Driven two-mode Jaynes–Cummings model: which of two sectors lies lower

A doublet (σz = ±1, σ₊ = σ₋† = |↑⟩⟨↓|) couples to untruncated oscillators a and b. In units of a's quantum,
H = a†a + b†b + 0.1σz + 0.6(abσ₊ + a†b†σ₋) + 1.5(σ₊ + σ₋).
E₁ is the lowest energy among the states that H connects to |0,0,↓⟩ (no quanta in a, none in b), and E₂ the same for |0,1,↓⟩. Enclose E₂ − E₁.

Bounds are rounded outwards (lower ones down, upper ones up), and pivots are rounded down. Gaps come from the printed numbers.

First sector. abσ₊ annihilates |0,0,↓⟩, and σ₊ and a†b†σ₋ alternately generate |0,0,↓⟩, |0,0,↑⟩, |1,1,↓⟩, |1,1,↑⟩, |2,2,↓⟩, …. In this chain d(n) = ⟨n|H|n⟩ and β(n) = ⟨n−1|H|n⟩², counting sites from 0.
|j,j,↓⟩: d(2j) = j + j − 0.1 = 2j − 0.1, β(2j) = 0.36j².
|j,j,↑⟩: d(2j+1) = j + j + 0.1 = 2j + 0.1, β(2j+1) = 2.25.
Thus d = −0.1, 0.1, 1.9, 2.1, 3.9, 4.1, 5.9, 6.1, … and β = 0, 2.25, 0.36, 2.25, 1.44, 2.25, 3.24, 2.25, ….

Second sector. abσ₊ annihilates |0,1,↓⟩, and σ₊ and a†b†σ₋ alternately generate |0,1,↓⟩, |0,1,↑⟩, |1,2,↓⟩, |1,2,↑⟩, |2,3,↓⟩, ….
|j,j+1,↓⟩: d(2j) = j + (j+1) − 0.1 = 2j + 0.9, β(2j) = 0.36j(j+1).
|j,j+1,↑⟩: d(2j+1) = j + (j+1) + 0.1 = 2j + 1.1, β(2j+1) = 2.25.
Thus d = 0.9, 1.1, 2.9, 3.1, 4.9, 5.1, 6.9, 7.1, … and β = 0, 2.25, 0.72, 2.25, 2.16, 2.25, 4.32, 2.25, ….

In the first sector, ψ = (10, −10, 2, −1) has Σψ² = 205 and Σdψ² = −10 + 10 + 7.6 + 2.1 = 9.7, and the links subtract 2(100√2.25 + 20√0.36 + 2√2.25) ≥ 330, so ⟨H⟩ ≤ (9.7 − 330)/205 ≤ −1.562. For any weight q > 0, a link can lower the energy by at most qψ(n)² + (β/q)ψ(n−1)², by a completed square. So H ≥ diag R, with R(n) = d(n) − q(n) − β(n+1)/q(n+1) and q(0) = 0. In the second sector, q(2j) = 1.5(j+1) and q(2j+1) = 3 give, for n ≥ 1,
R(2j) = 2j + 0.9 − 1.5(j+1) − 0.75 = 0.5j − 1.35,
R(2j+1) = 2j + 1.1 − 3 − 0.24(j+1) = 1.76j − 2.14.
Beyond site 3, R(n) ≥ R(4) = −0.35 ≥ x = −0.628, so there the pivots of H − x, eliminated inwards by p(n) = d(n) − x − β(n+1)/p(n+1), are at least q(n). From q(4) = 4.5, rounding down:
p(3): 3.728 − 2.16/4.5 → 3.248
p(2): 3.528 − 2.25/3.248 → 2.835
p(1): 1.728 − 0.72/2.835 → 1.474
p(0): 1.528 − 2.25/1.474 → 0.001
All are positive, so E₂ ≥ −0.628 > −1.562 ≥ E₁.

Conversely, for E₂, ψ = (10, −10, 3, −1) has Σψ² = 210 and Σdψ² = 90 + 110 + 26.1 + 3.1 = 229.2, and the links subtract 2(100√2.25 + 30√0.72 + 3√2.25) ≥ 359.91, so ⟨H⟩ ≤ (229.2 − 359.91)/210 ≤ −0.622. For E₁, q(2j) = 1.6j and q(2j+1) = 3 give
R(2j) = 2j − 0.1 − 1.6j − 0.75 = 0.4j − 0.85,
R(2j+1) = 2j + 0.1 − 3 − 0.225(j+1) = 1.775j − 3.125.
Beyond site 3, R(n) ≥ R(4) = −0.05 ≥ x = −1.567, and from q(4) = 3.2:
p(3): 3.667 − 1.44/3.2 → 3.217
p(2): 3.467 − 2.25/3.217 → 2.767
p(1): 1.667 − 0.36/2.767 → 1.536
p(0): 1.467 − 2.25/1.536 → 0.002
Hence 0.934 ≤ E₂ − E₁ ≤ −0.622 + 1.567 = 0.945.

With more digits, and the two gaps' sum relative to the splitting of about 0.938:
last site kept | E₁ | E₂ | both gaps/splitting | decided | time
1 | [−1.62, −1.50] | [−0.85, −0.50] | 0.50 | yes | 5 ms
2 | [−1.567, −1.552] | [−0.630, −0.602] | 0.046 | yes | 5 ms
3 | [−1.5655, −1.5636] | [−0.6273, −0.6235] | 0.0061 | yes | 5 ms
4 | [−1.56483, −1.56464] | [−0.62701, −0.62646] | 7.9e-4 | yes | 5 ms
5 | [−1.564743, −1.564729] | [−0.626763, −0.626721] | 6.0e-5 | yes | 6 ms
So 0.937966 ≤ E₂ − E₁ ≤ 0.938022 from the last row, against 1 without the coupling. The last row's upper states have ⟨a†a⟩ ≈ 0.0266, ⟨b†b⟩ ≈ 0.0266 and ⟨σz⟩ ≈ −0.041, against ⟨a†a⟩ ≈ 0.0532, ⟨b†b⟩ ≈ 1.05 and ⟨σz⟩ ≈ −0.018 (uncertified).

With the couplings scaled by λ:
λ | E₂ − E₁
0.25 | [0.996, 0.997]
0.5 | [0.983, 0.984]
0.75 | [0.964, 0.965]
1 | [0.937, 0.939]
1.25 | [0.905, 0.906]
1.5 | [0.865, 0.866]
2 | [0.763, 0.764]